3-state Potts model on the body-centred tetragonal lattice, with J₁, J₂, J₃, J₄ and J₆

The infinite body-centred tetragonal lattice consists of the integer points (x, y, z) with all three coordinates even or all odd, with metric R² = x² + y² + 3z². Each site has one of 3 colours s, and H = Σ J δ(sᵢ, sⱼ), counting each pair once, with couplings labelled by symmetry class.

class | R² | example | pairs per site
1 | 4 | (0,0,0) to (2,0,0) | 2
2 | 5 | (0,0,0) to (1,1,1) | 4
3 | 8 | (0,0,0) to (2,2,0) | 2
4 | 12 | (0,0,0) to (0,0,2) | 1
6 | 16 | (0,0,0) to (2,0,2), Δz = ±2 | 4

Bound the ground-state energy per site, E₀, for (J₁, J₂, J₃, J₄, J₆) = (4, −1, −2, 2, 1), (5, 3, 3, 1, −2), (3, 1, −1, 1, 2) and (4, 4, 2, 3, 1).

With spatial averages P = ⟨δ(sᵢ, sⱼ)⟩, the energy per site is E = 2J₁P₁ + 4J₂P₂ + 2J₃P₃ + J₄P₄ + 4J₆P₆. An inequality that holds in every state of a small cluster can be averaged over all the cluster's symmetry images. That makes it a linear constraint on these moments in any configuration, periodic or not. Below, a, b, c, … are the values on a cluster's sites, in order, and brackets give the classes of their pairs. Each step adds a constraint that the last optimum violates, and minimizes E again. The steps were picked from a wider search, with the final certificate known.

For (4, −1, −2, 2, 1), E = 8P₁ − 4P₂ − 4P₃ + 2P₄ + 4P₆. Term by term, E ≥ −8 at the moments (P₁, P₂, P₃, P₄, P₆) = (0, 1, 1, 0, 0).
On the triangle a (0,0,0), b (2,0,0), c (1,1,1) [ab in class 1; ac, bc in 2], weights 1, 1, −1 give ⟨Σ N²⟩ = 3 + 2P₁ − 4P₂ ≥ 1, or L₁ = 1 + P₁ − 2P₂ ≥ 0. Here N is the total weight of the sites of one colour, and 3 integers with a given sum have the least Σ N² when as equal as possible. It was −1 at the last optimum; now linear programming gives E ≥ −6 at (0, 1/2, 1, 0, 0).
On the rectangle a (0,0,0), b (2,0,0), c (0,0,2), d (2,0,2) [ab, cd in 1; ac, bd in 4; ad, bc in 6], unit weights give ⟨Σ N²⟩ = 4 + 4P₁ + 4P₄ + 4P₆ ≥ 4+1+1, or L₂ = −1 + 2P₁ + 2P₄ + 2P₆ ≥ 0. It was −1; now E ≥ −5 at (0, 1/2, 1, 1/2, 0).
On a (0,0,0), b (2,0,0), c (1,−1,1), d (1,1,1), e (0,0,2) [ab, cd in 1; ac, ad, bc, bd, ce, de in 2; ae in 4; be in 6], weights 1, 1, −1, −1, 1 give ⟨Σ N²⟩ = 5 + 4P₁ − 12P₂ + 2P₄ + 2P₆ ≥ 1, or L₃ = 2 + 2P₁ − 6P₂ + P₄ + P₆ ≥ 0. It was −1/2; now E ≥ −14/3 at (0, 5/12, 1, 1/2, 0).
On the octahedron a (0,0,0), b (2,0,0), c (1,−1,1), d (1,1,1), e (0,0,2), f (2,0,2) [ab, cd, ef in 1; ac, ad, bc, bd, ce, cf, de, df in 2; ae, bf in 4; af, be in 6], weights 1, 1, −1, −1, 1, 1 give ⟨Σ N²⟩ = 6 + 6P₁ − 16P₂ + 4P₄ + 4P₆ ≥ 1+1, or L₄ = 2 + 3P₁ − 8P₂ + 2P₄ + 2P₆ ≥ 0. It was −1/3; now E ≥ −9/2 at (0, 3/8, 1, 1/2, 0).
The certificate is E + 9/2 = (1/2)L₂ + (1/2)L₄ + (11/2)P₁ + 4(1 − P₃) + 2P₆, in which no term is negative. From above, a search of periodic cells suggests colour 1 at (0,0,0), (1,3,1); colour 2 at (0,0,2), (1,3,3); otherwise colour 3, with periods (2,2,0), (2,−2,0), (0,0,4) (8-site cell). Per cell 0 of 16, 12 of 32, 16 of 16, 4 of 8 and 0 of 32 pairs are alike, which matches the optimum, so E₀ = −9/2.
Relative to the ordering energy (a uniformly random configuration’s energy minus this one’s), 2 + 9/2 = 13/2, the gap went 54%, 23%, 7.7%, 2.6%, 0, and dropping one constraint reopens it to 7.7% (L₂) or 2.6% (L₄). For general couplings the multipliers are (J₂ + J₄)/2 on L₂, −J₂/2 on L₄, (4J₁ + J₂ − 2J₄)/2 on P₁, −2J₃ on (1 − P₃) and 4J₆ − J₄ on P₆. Varying J₆ alone, the proof holds for J₆ ≥ 1/2.

For (5, 3, 3, 1, −2), E = 10P₁ + 12P₂ + 6P₃ + P₄ − 8P₆. With L₁ to L₄, E ≥ −8 at (0, 0, 0, 0, 1).
On (2,0,0), (0,2,0), (0,0,2) [ab in 3; ac, bc in 6], weights 1, 1, −1 give ⟨Σ N²⟩ = 3 + 2P₃ − 4P₆ ≥ 1, or L₅ = 1 + P₃ − 2P₆ ≥ 0. It was −1; now E ≥ −4 at (0, 0, 0, 0, 1/2).
On the tetrahedron a (0,0,0), b (2,0,0), c (1,−1,1), d (1,1,1) [ab, cd in 1; ac, ad, bc, bd in 2], unit weights give ⟨Σ N²⟩ = 4 + 4P₁ + 8P₂ ≥ 4+1+1, or L₆ = −1 + 2P₁ + 4P₂ ≥ 0. It was −1; now E ≥ −1 at (0, 1/4, 0, 0, 1/2).
On the square a (0,0,0), b (2,0,0), c (0,2,0), d (2,2,0) [ab, ac, bd, cd in 1; ad, bc in 3], unit weights give ⟨Σ N²⟩ = 4 + 8P₁ + 4P₃ ≥ 4+1+1, or L₇ = −1 + 4P₁ + 2P₃ ≥ 0. It was −1; now E ≥ 0 at (0, 1/4, 1/2, 0, 3/4).
The certificate is E = 4L₅ + 3L₆ + L₇ + P₄. Take colour 1 where 3x + 2y + 3z ≡ 0, 2 mod 12; colour 2 for 4, 6; otherwise colour 3 (6-site cell). Per cell 0 of 12, 6 of 24, 6 of 12, 0 of 6 and 18 of 24 pairs are alike, which matches the optimum, so E₀ = 0.
Relative to the ordering energy, 7, the gap went 114%, 57%, 14%, 0, and dropping one constraint reopens it to 57% (L₅), 43% (L₆) or 14% (L₇). The simpler choice of colour 1 where x + y + z ≡ 0 mod 4; colour 2 for 3; otherwise colour 3 (4-site cell) has moments (0, 1/4, 1, 0, 1), so the certificate's nonzero term is L₇ = 1, and it lies 1 above the lower bound.

For (3, 1, −1, 1, 2), E = 6P₁ + 4P₂ − 2P₃ + P₄ + 8P₆. With L₁ to L₇, E ≥ −1/2 at (0, 1/4, 1, 1/2, 0).
The certificate is E + 1/2 = (1/2)L₂ + L₆ + 3P₁ + 2(1 − P₃) + 7P₆. Take colour 1 where 3x + 3y + z ≡ 0, 1, 3, 10 mod 12; colour 2 for 6, 8, 9, 11; otherwise colour 3 (12-site cell). Per cell 0 of 24, 12 of 48, 24 of 24, 6 of 12 and 0 of 48 pairs are alike, which matches the optimum, so E₀ = −1/2.
Relative to the ordering energy, 17/3 + 1/2 = 37/6, dropping one constraint reopens the gap to 8.1% (L₂) or 16% (L₆). As P₄ = 1/2 + (1/2)L₂ − P₁ − P₆, any configuration within ε of E₀ has 1/2 − (1/3)ε ≤ P₄ ≤ 1/2 + ε.

For (4, 4, 2, 3, 1), E = 8P₁ + 16P₂ + 4P₃ + 3P₄ + 4P₆. With L₁ to L₇, E ≥ 4 at (1/2, 0, 0, 0, 0).
On a (0,0,0), b (2,0,0), c (0,2,0), d (2,2,0), e (1,−1,1), f (−1,1,1), g (1,1,1), k (3,1,1), l (0,0,2), m (2,0,2), o (0,2,2), p (2,2,2), with [ab] for δ(a, b), add these lines, whose means follow the arrows:
  4[eg] + 3([ab] + [ac] + [bd] + [lm] + [lo] + [mp]) + 2([cd] + [fg] + [gk] + [op]) → 30P₁
  4([ae] + [af] + [ag] + [be] + [bg] + [bk] + [el] + [em] + [fl] + [gl] + [gm] + [km]) + 2([cg] + [dg] + [go] + [gp]) + [cf] + [dk] + [fo] + [kp] → 60P₂
  4([ef] + [ek]) + 3([ad] + [bc] + [lp] + [mo]) → 20P₃
  5([al] + [bm]) + 3([co] + [dp]) → 16P₄
  3([am] + [ao] + [bl] + [bp] + [cl] + [dm]) + 2([cp] + [do]) → 22P₆
  [ak] + [bf] + [fm] + [kl] − ([ck] + [df] + [fp] + [ko]) → 0, in a further class 5, with R² = 13
Over 3¹² states the least sum is 30, so L₈ = −15 + 15P₁ + 30P₂ + 10P₃ + 8P₄ + 11P₆ ≥ 0. It was −15/2; now E ≥ 27/4 at (1/4, 1/8, 0, 1/4, 1/2).
On the square a (0,−2,0), b (−2,0,0), c (2,0,0), d (0,2,0) [ab, ac, bd, cd in 3; ad, bc in a further class 6′, with R² = 16], unit weights give ⟨Σ N²⟩ = 4 + 8P₃ + 4P₆′ ≥ 4+1+1, or −1 + 4P₃ + 2P₆′ ≥ 0. On a (0,0,0), b (2,0,0), c (1,−3,1), d (1,1,1), e (0,0,2), f (2,0,2) [ab, ef in 1; ad, bd, de, df in 2; ae, bf in 4; ac, bc, ce, cf in 5; af, be in 6; cd in 6′], weights 1, 1, −1, 1, 1, 1 give ⟨Σ N²⟩ = 6 + 4P₁ + 8P₂ + 4P₄ + 4P₆ − 8P₅ − 2P₆′ ≥ 4+1+1, or 2P₁ + 4P₂ + 2P₄ + 2P₆ − 4P₅ − P₆′ ≥ 0. On a (1,1,−1), b (0,0,0), c (2,0,0), d (0,2,0), e (2,2,0), f (−1,1,1), g (1,1,1) [bc, bd, ce, de, fg in 1; ab, ac, ad, ae, bf, bg, cg, df, dg, eg in 2; be, cd in 3; ag in 4; cf, ef in 5; af in 6], unit weights give ⟨Σ N²⟩ = 7 + 10P₁ + 20P₂ + 4P₃ + 2P₄ + 2P₆ + 4P₅ ≥ 9+4+4, or −5 + 5P₁ + 10P₂ + 2P₃ + P₄ + P₆ + 2P₅ ≥ 0. Adding these three with weights 1, 2 and 4 cancels P₅ and P₆′ and leaves L₉ = −21 + 24P₁ + 48P₂ + 12P₃ + 8P₄ + 8P₆ ≥ 0. It was −3; now E ≥ 7 at (1/2, 0, 3/4, 0, 0).
On a (0,0,0), b (2,0,0), c (1,−3,1), d (1,1,1), e (0,0,2), f (2,0,2) [ab, ef in 1; ad, bd, de, df in 2; ae, bf in 4; ac, bc, ce, cf in 5; af, be in 6; cd in 6′], weights 1, 1, −1, 1, 1, 1 give ⟨Σ N²⟩ = 6 + 4P₁ + 8P₂ + 4P₄ + 4P₆ − 8P₅ − 2P₆′ ≥ 4+1+1, or 2P₁ + 4P₂ + 2P₄ + 2P₆ − 4P₅ − P₆′ ≥ 0. On a (1,1,−1), b (0,0,0), c (2,0,0), d (0,2,0), e (2,2,0), f (−1,1,1), g (1,1,1) [bc, bd, ce, de, fg in 1; ab, ac, ad, ae, bf, bg, cg, df, dg, eg in 2; be, cd in 3; ag in 4; cf, ef in 5; af in 6], unit weights give ⟨Σ N²⟩ = 7 + 10P₁ + 20P₂ + 4P₃ + 2P₄ + 2P₆ + 4P₅ ≥ 9+4+4, or −5 + 5P₁ + 10P₂ + 2P₃ + P₄ + P₆ + 2P₅ ≥ 0. On a (0,−2,0), b (−2,0,0), c (0,0,0), d (2,0,0), e (0,2,0), f (1,1,1), g (0,0,2) [ac, bc, cd, ce in 1; cf, df, ef, fg in 2; ab, ad, be, de in 3; cg in 4; af, bf in 5; ag, bg, dg, eg in 6; ae, bd in 6′], unit weights give ⟨Σ N²⟩ = 7 + 8P₁ + 8P₂ + 8P₃ + 2P₄ + 8P₆ + 4P₅ + 4P₆′ ≥ 9+4+4, or −5 + 4P₁ + 4P₂ + 4P₃ + P₄ + 4P₆ + 2P₅ + 2P₆′ ≥ 0. Adding these three with weights 2, 3 and 1 cancels P₅ and P₆′ and leaves L₁₀ = −20 + 23P₁ + 42P₂ + 10P₃ + 8P₄ + 11P₆ ≥ 0. It was −1; now E ≥ 229/32 at (5/8, 0, 3/16, 15/32, 0).
On a cluster of 12 sites, optimized weights (not listed), checked on all 3¹² states, give L₁₁ = −65 + 67P₁ + 128P₂ + 58P₃ + 20P₄ + 48P₆ ≥ 0. It was −23/8; now E ≥ 16053/2240 at (5/8, 0, 279/1120, 751/2240, 23/560).
On a (1,1,−1), b (0,0,0), c (2,0,0), d (0,2,0), e (2,2,0), f (−1,1,1), g (1,1,1) [bc, bd, ce, de, fg in 1; ab, ac, ad, ae, bf, bg, cg, df, dg, eg in 2; be, cd in 3; ag in 4; cf, ef in 5; af in 6], unit weights give ⟨Σ N²⟩ = 7 + 10P₁ + 20P₂ + 4P₃ + 2P₄ + 2P₆ + 4P₅ ≥ 9+4+4, or −5 + 5P₁ + 10P₂ + 2P₃ + P₄ + P₆ + 2P₅ ≥ 0. On a (0,0,0), b (2,0,0), c (1,−1,1), d (1,1,1), e (1,3,1), f (0,0,2), g (2,0,2) [ab, cd, de, fg in 1; ac, ad, bc, bd, cf, cg, df, dg in 2; af, bg in 4; ae, be, ef, eg in 5; ag, bf in 6; ce in 6′], weights 1, 1, 1, 1, −1, 1, 1 give ⟨Σ N²⟩ = 7 + 4P₁ + 16P₂ + 4P₄ + 4P₆ − 8P₅ − 2P₆′ ≥ 4+4+1, or −1 + 2P₁ + 8P₂ + 2P₄ + 2P₆ − 4P₅ − P₆′ ≥ 0. On a (0,−2,0), b (−2,0,0), c (0,0,0), d (2,0,0), e (0,2,0), f (1,1,1), g (0,0,2) [ac, bc, cd, ce in 1; cf, df, ef, fg in 2; ab, ad, be, de in 3; cg in 4; af, bf in 5; ag, bg, dg, eg in 6; ae, bd in 6′], unit weights give ⟨Σ N²⟩ = 7 + 8P₁ + 8P₂ + 8P₃ + 2P₄ + 8P₆ + 4P₅ + 4P₆′ ≥ 9+4+4, or −5 + 4P₁ + 4P₂ + 4P₃ + P₄ + 4P₆ + 2P₅ + 2P₆′ ≥ 0. Adding these three with weights 3, 2 and 1 cancels P₅ and P₆′ and leaves L₁₂ = −22 + 23P₁ + 50P₂ + 10P₃ + 8P₄ + 11P₆ ≥ 0. It was −2; now E ≥ 1181/160 at (1/4, 1/4, 3/80, 7/160, 11/40).
The certificate is E − 1181/160 = (29/320)L₈ + (37/560)L₉ + (457/4480)L₁₀ + (1/280)L₁₁ + (481/4480)L₁₂. Take colour 1 where 7x − y − 4z ≡ 0, 2, 6, 20 mod 24; colour 2 for 4, 8, 10, 14; otherwise colour 3 (12-site cell). Per cell 6 of 24, 12 of 48, 0 of 24, 0 of 12 and 18 of 48 pairs are alike, and the moments are (1/4, 1/4, 0, 0, 3/8), so 1181/160 ≤ E₀ ≤ 15/2. The gap, (29/320)·(3/8) + (457/4480)·(3/8) + (1/280)·(7/4) + (481/4480)·(3/8) = 19/160, comes from L₈ = 3/8, L₁₀ = 3/8, L₁₁ = 7/4 and L₁₂ = 3/8. The search did not close it.
Relative to the ordering energy, 35/3 − 15/2 = 25/6, the gap went 84%, 18%, 12%, 8.3%, 8.0%, 2.9%, and dropping one constraint widens it to 3.1% (L₈), 3.3% (L₉), 3.1% (L₁₀), 3.0% (L₁₁) or 8.0% (L₁₂). The simpler choice of colour 1 where x + y + z ≡ 0 mod 3; colour 2 for 2; otherwise colour 3 (3-site cell) has moments (0, 1/4, 1/2, 0, 1/2), so the certificate's nonzero terms are L₈ = 3, L₉ = 1, L₁₀ = 1, L₁₁ = 20 and L₁₂ = 1, and it lies (29/320)·3 + (37/560)·1 + (457/4480)·1 + (1/280)·20 + (481/4480)·1 = 99/160 above the lower bound.

The searches whose results were kept took 5 s.